Magnetization curves of an Ising model on the pyrochlore lattice, with J₁, J₂, J₃ and J₃′

The infinite pyrochlore lattice has sites (0,0,0), (1,1,0), (1,0,1), (0,1,1), repeated with periods (2,2,0), (2,0,2) and (0,2,2), with metric R² = x² + y² + z². Each site has a spin σ = ±1, and H = Σ J σᵢσⱼ, counting each pair once, with couplings labelled by symmetry class.

class | R² | example | pairs per site
1 | 2 | (0,0,0) to (1,1,0) | 3
2 | 6 | (0,0,0) to (2,−1,1) | 6
3 | 8 | (0,0,0) to (−2,2,0), no site at its midpoint | 3
3′ | 8 | (0,0,0) to (2,2,0), a site at its midpoint | 3

Bound the least energy per site E₀ at each magnetization M from 0 to 1/2, for (J₁, J₂, J₃, J₃′) = (10, 2, −1, 5).

With spatial averages M = ⟨σ⟩ and C = ⟨σᵢσⱼ⟩, the energy per site is E = 3J₁C₁ + 6J₂C₂ + 3J₃C₃ + 3J₃′C₃′. An inequality that holds in every state of a small cluster can be averaged over all the cluster's symmetry images. That makes it a linear constraint on these moments in any configuration, periodic or not. Below, a, b, c, … are the values on a cluster's sites, in order, and brackets give the classes of their pairs. Coexisting domains of two structures attain the chord between their points (M, E). Kanamori's method proves a chord to be E₀ by writing E minus the chord as a sum of nonnegative terms.

For (10, 2, −1, 5), E = 30C₁ + 12C₂ − 3C₃ + 15C₃′. A search of periodic cells suggests these structures, with moments (M, C₁, C₂, C₃, C₃′):
I: σ = −1 only at (0,0,0), (1,1,0), (−2,2,0), (−1,3,0), (1,0,1), (0,1,1), (3,2,1), (2,3,1), (0,−2,2), (−2,0,2), (3,1,2), (1,3,2), (0,−1,3), (−1,0,3), (2,1,3), (1,2,3), with periods (4,4,0), (4,0,4), (0,4,4) (32-site cell); (0, 0, 0, 1, −1); E = −18
II: σ = −1 only at (0,0,0), (1,1,0), (−2,2,0), (−1,3,0), (0,1,1), (2,3,1), (0,−2,2), (−2,0,2), (3,1,2), (1,3,2), (0,−1,3), (2,1,3), with periods (4,4,0), (4,0,4), (0,4,4) (32-site cell); (1/4, 0, 0, 1, −1/2); E = −21/2
III: σ = −1 only at (1,1,0), (0,1,1), (2,3,1), (1,3,2), with periods (2,0,2), (2,4,−2), (−2,4,2) (16-site cell); (1/2, 1/6, 1/6, 1, 0); E = 4

On the octahedron a (2,1,−1), b (1,2,−1), c (0,0,0), d (2,2,0), e (1,0,1), f (0,1,1) [ab, ad, bd, ce, cf, ef in class 1; ac, ae, bc, bf, de, df in 2; af, be, cd in 3′], ⟨(a+b+c+d+e+f−1)²⟩ = 7 − 12M + 12C₁ + 12C₂ + 6C₃′ ≥ 1, as the sum is odd, so L₁ = 1 − 2M + 2C₁ + 2C₂ + C₃′ ≥ 0.
On the 6-site cluster a (0,−1,−1), b (3,0,−1), c (3,−1,0), d (0,0,0), e (1,1,0), f (1,0,1), add these lines, whose means follow the arrows:
  2(bc + ef) + de + df → 6C₁
  −(ae + af) − 2(be + cf) → −6C₂
  −2(bf + ce) → −4C₃
  ab + ac − (bd + cd) → 0, in a further class 4, with R² = 10
Over 2⁶ states the least sum is −4, so L₂ = 2 + 3C₁ − 3C₂ − 2C₃ ≥ 0.
On a (1,2,−1), b (0,0,0), c (1,1,0), d (2,2,0), e (3,3,0), f (1,0,1), g (3,2,1), k (1,−1,2), l (2,0,2), m (3,1,2), o (4,2,2), p (3,0,3), add:
  −2(a + b + c + d + e + f + g + k + l + m + o + p) → −24M
  ac + ad + bc + bf + cd + cf + de + dg + eg + fk + fl + gm + go + kl + lm + lp + mo + mp → 18C₁
  ab + ae + bk + eo + kp + op → 6C₂
  af + ag + bd + bl + ce + ck + do + em + fp + gp + km + lo → 12C₃′
Over 2¹² states the least sum is −12, so L₃ = 2 − 4M + 3C₁ + C₂ + 2C₃′ ≥ 0.
Chord I–II is exact, as E − (30M − 18) = 6L₁ + (3/2)L₂ + (9/2)L₃ ≥ 0.
On (0,0,0), (2,2,0) [in class 3′], L₄ = ⟨(1−a)(1−b)⟩ = 1 − 2M + C₃′ ≥ 0.
On a (2,1,−1), b (1,2,−1), c (0,0,0), d (1,1,0), e (2,2,0), f (1,0,1), g (0,1,1) [ab, ad, ae, bd, be, cd, cf, cg, de, df, dg, fg in 1; ac, af, bc, bg, ef, eg in 2; ag, bf, ce in 3′], ⟨(a+b+c+d+e+f+g−2)²⟩ = 11 − 28M + 24C₁ + 12C₂ + 6C₃′ ≥ 1, so L₅ = 5 − 14M + 12C₁ + 6C₂ + 3C₃′ ≥ 0.
On a (3,0,−1), b (2,−2,0), c (0,0,0), d (1,1,0), e (2,2,0), f (2,−1,1), g (1,0,1), k (0,1,1), l (1,−1,2), m (2,0,2), add:
  3a − 3(b + e) − 9(c + d + f + g + k + l + m) → −66M
  3(cd + cg + ck + dg + dk + fg + fl + fm + gk + gl + gm + lm) + bf + de → 38C₁
  3(cf + cl + df + dm + kl + km) + bg + bl + eg + ek − (ad + af) → 20C₂
  bc + em − ag → C₃
  3(cm + dl + fk) + bm + ce → 11C₃′
  bd + ef − (ac + am) → 0, in class 4
  bk + el − (ak + al) → 0, in a further class 5, with R² = 14
Over 2¹⁰ states the least sum is −24, so L₆ = 24 − 66M + 38C₁ + 20C₂ + C₃ + 11C₃′ ≥ 0.
On a (0,−1,−1), b (−1,0,−1), c (2,1,−1), d (1,2,−1), e (−1,−1,0), f (0,0,0), g (1,1,0), k (2,2,0), l (2,−1,1), m (1,0,1), o (0,1,1), p (−1,2,1), r (1,−1,2), s (2,0,2), t (−1,1,2), u (0,2,2), add:
  −6(a + b + c + d + e + k + l + p + r + s + t + u) − 18(f + g + m + o) → −144M
  6(fg + fm + fo + gm + go + mo) + 4(af + bf + cg + dg + ef + gk + lm + mr + ms + op + ot + ou) + 3(ab + ae + be + cd + ck + dk + lr + ls + pt + pu + rs + tu) → 120C₁
  ag + am + bg + bo + cf + cm + df + do + em + eo + fl + fp + fr + ft + gl + gp + gs + gu + km + ko + mt + mu + or + os → 24C₂
  −3(ac + al + bd + bp + cl + dp + er + et + ks + ku + rt + su) → −36C₃
  2(ao + bm + co + dm + eg + fk + fs + fu + gr + gt + lo + mp) → 24C₃′
Over 2¹⁶ states the least sum is −84, so L₇ = 7 − 12M + 10C₁ + 2C₂ − 3C₃ + 2C₃′ ≥ 0.
Chord II–III is not proved: E − (58M − 1120/43) = (324/43)L₄ + (20/43)L₅ + (15/43)L₆ + (48/43)L₇ ≥ 0 falls 45/43 short, at moments (35/86, 3/215, 39/215, 161/215, −8/43) for which no structure was found.

So in a field, with energy E − hM, M = 0 for 0 < h < 30. This leaves out the structures next to an unproved chord. A linear program at fixed M also bounds E₀, starting from the range that the one-site moment leaves each term alone (Fréchet's inequalities). The table gives its bound at the M of I, II and III as larger clusters are admitted, and the worst gap there, relative to the 18 by which I beats a random arrangement with the same M, which has E = 0.

M | 0 | 1/4 | 1/2 | gap
each term alone (Fréchet) | −60 | −63/2 | −3 | 233%
plus L on ≤ 6 sites | −24 | −15 | −3 | 39%
plus L on ≤ 7 sites | −21 | −21/2 | 5/3 | 17%
plus L on ≤ 10 sites | −21 | −21/2 | 81/29 | 17%
plus L on ≤ 12 sites | −18 | −21/2 | 81/29 | 6.7%
plus L on ≤ 16 sites | −18 | −21/2 | 99/31 | 4.5%

The searches whose results were kept took 2 s.